Three-spin clusters in a Heisenberg magnet on an infinite stub chain

Site i has spin sᵢ and spin vector Sᵢ (ħ = 1). H is the sum of h over all shifts of the site numbers by multiples of 3. Enclose the ground-state energy per cell, e₀, for
  (a) h = S₁·S₂ + S₁·S₃ + 4S₃·S₄, with all spins 1/2
  (b) h = 2S₁·S₂ + 4S₁·S₃ + S₃·S₄, with all spins 1/2
  (c) h = S₁·S₂ + 2S₁·S₃ + 4S₃·S₄, with all spins 1/2
  (d) h = 2S₁·S₂ − S₁·S₃ + 2S₃·S₄, with all spins 1/2

Bounds are rounded outwards (lower ones down, upper ones up). Percentages come from the rounded numbers as printed.

(a) Giving each term its own lowest eigenvalue, e₀ ≥ −9/2. On the doublets of three spins ½, the swaps 2Sᵢ·Sⱼ + ½ act as reflections in mirrors 60° apart. So a cluster with couplings u, v, w has the levels −(u + v + w)/4 ± R/2, with R² = u² + v² + w² − uv − uw − vw, and a quartet at (u + v + w)/4. Translates of a term count as the same term. Split h into these parts:
  S₁·S₃ + 2S₃·S₄ has R² = 1 + 4 − 2 = 3, minimum −3/4 − √3/2
  2S₃·S₄ + S₄·S₅ has R² = 4 + 1 − 2 = 3, minimum −3/4 − √3/2
The shared terms add up: 2 + 2 = 4 for S₃·S₄. So e₀ ≥ −3/2 − √3 ≥ −3.2321.

For an upper bound, take the state, repeated every three sites, with
  the singlet S₃·S₄ = −3/4
  S₂ᶻ = 1/2
A bond between separate factors of the state gives ⟨Sᵢᶻ⟩⟨Sⱼᶻ⟩. This gives ⟨h⟩ = 4·(−3/4) = −3.

Hence −3.2321 ≤ e₀ ≤ −3, a gap of 7.7% of the trial energy's depth below the spectrum's mean (at 0). A ring of 12 sites gives −3.084 (uncertified).

(b) Term by term, e₀ ≥ −21/4. Split h into these parts:
  2S₁·S₂ + (8/3)S₁·S₃ has R² = 4 + 64/9 − 16/3 = 52/9, minimum −7/6 − √13/3
  (4/3)S₁·S₃ + S₃·S₄ has R² = 16/9 + 1 − 4/3 = 13/9, minimum −7/12 − √13/6
Here 8/3 + 4/3 = 4 for S₁·S₃. So e₀ ≥ −7/4 − √13/2 ≥ −3.5528.

For an upper bound, take the state, repeated every three sites, with
  S₁ and S₂ + S₃ (spin 1) coupled to spin 1/2 up, with scalar product −1 and ⟨S₁ᶻ⟩ = −1/6, ⟨S₂ᶻ⟩ = ⟨S₃ᶻ⟩ = 1/3
In a group of sites at its largest spin p, Sᵢ acts as sᵢ/p times the group's spin, and an inner bond gives sᵢsⱼ. The moments follow from a rule: if spins p and q are coupled to total spin S with Sᶻ = S, the first has the mean z component [S(S+1) + p(p+1) − q(q+1)]/(2S + 2). This gives ⟨h⟩ = 2·(−1/2) + 4·(−1/2) + (1/3)·(−1/6) = −55/18 ≤ −3.0555.

Hence −3.5528 ≤ e₀ ≤ −3.0555, a gap of 16% of the trial energy's depth below the spectrum's mean (at 0). A ring of 12 sites gives −3.283.

(c) Term by term, e₀ ≥ −21/4. Split h into these parts:
  2S₁·S₃ + (8/3)S₃·S₄ has R² = 52/9, minimum −7/6 − √13/3
  (4/3)S₃·S₄ + S₄·S₅ has R² = 13/9, minimum −7/12 − √13/6
Here 8/3 + 4/3 = 4 for S₃·S₄. So e₀ ≥ −7/4 − √13/2 ≥ −3.5528.

For an upper bound, take the state, repeated every three sites, with
  the singlet S₃·S₄ = −3/4
  S₂ᶻ = 1/2
This gives ⟨h⟩ = 4·(−3/4) = −3.

Hence −3.5528 ≤ e₀ ≤ −3, a gap of 18% of the trial energy's depth below the spectrum's mean (at 0). A ring of 12 sites gives −3.183.

(d) Term by term, e₀ ≥ −13/4. Split h into these parts:
  −S₁·S₃ ≥ −1/4
  2S₃·S₄ + 2S₄·S₅ has R² = 4 + 4 − 4 = 4, minimum −2
So e₀ ≥ −9/4 = −2.25.

For an upper bound, take the state, repeated every six sites, with
  S₃ + S₅ (spin 1) and S₄ coupled to spin 1/2 down, with scalar product −1 and ⟨S₃ᶻ⟩ = ⟨S₅ᶻ⟩ = −1/3, ⟨S₄ᶻ⟩ = 1/6
  S₆ + S₈ (spin 1) and S₇ coupled to spin 1/2 up, with scalar product −1 and ⟨S₆ᶻ⟩ = ⟨S₈ᶻ⟩ = 1/3, ⟨S₇ᶻ⟩ = −1/6
Two cells give e₀ ≤ [2·(−1/2) − (−1/6)·(−1/3) + 2·(−1/2) + 2·(−1/2) − (1/6)·(1/3) + 2·(−1/2)]/2 = −37/18 ≤ −2.0555.

Hence −2.25 ≤ e₀ ≤ −2.0555, a gap of 9.5% of the trial energy's depth below the spectrum's mean (at 0). A ring of 12 sites gives −2.139.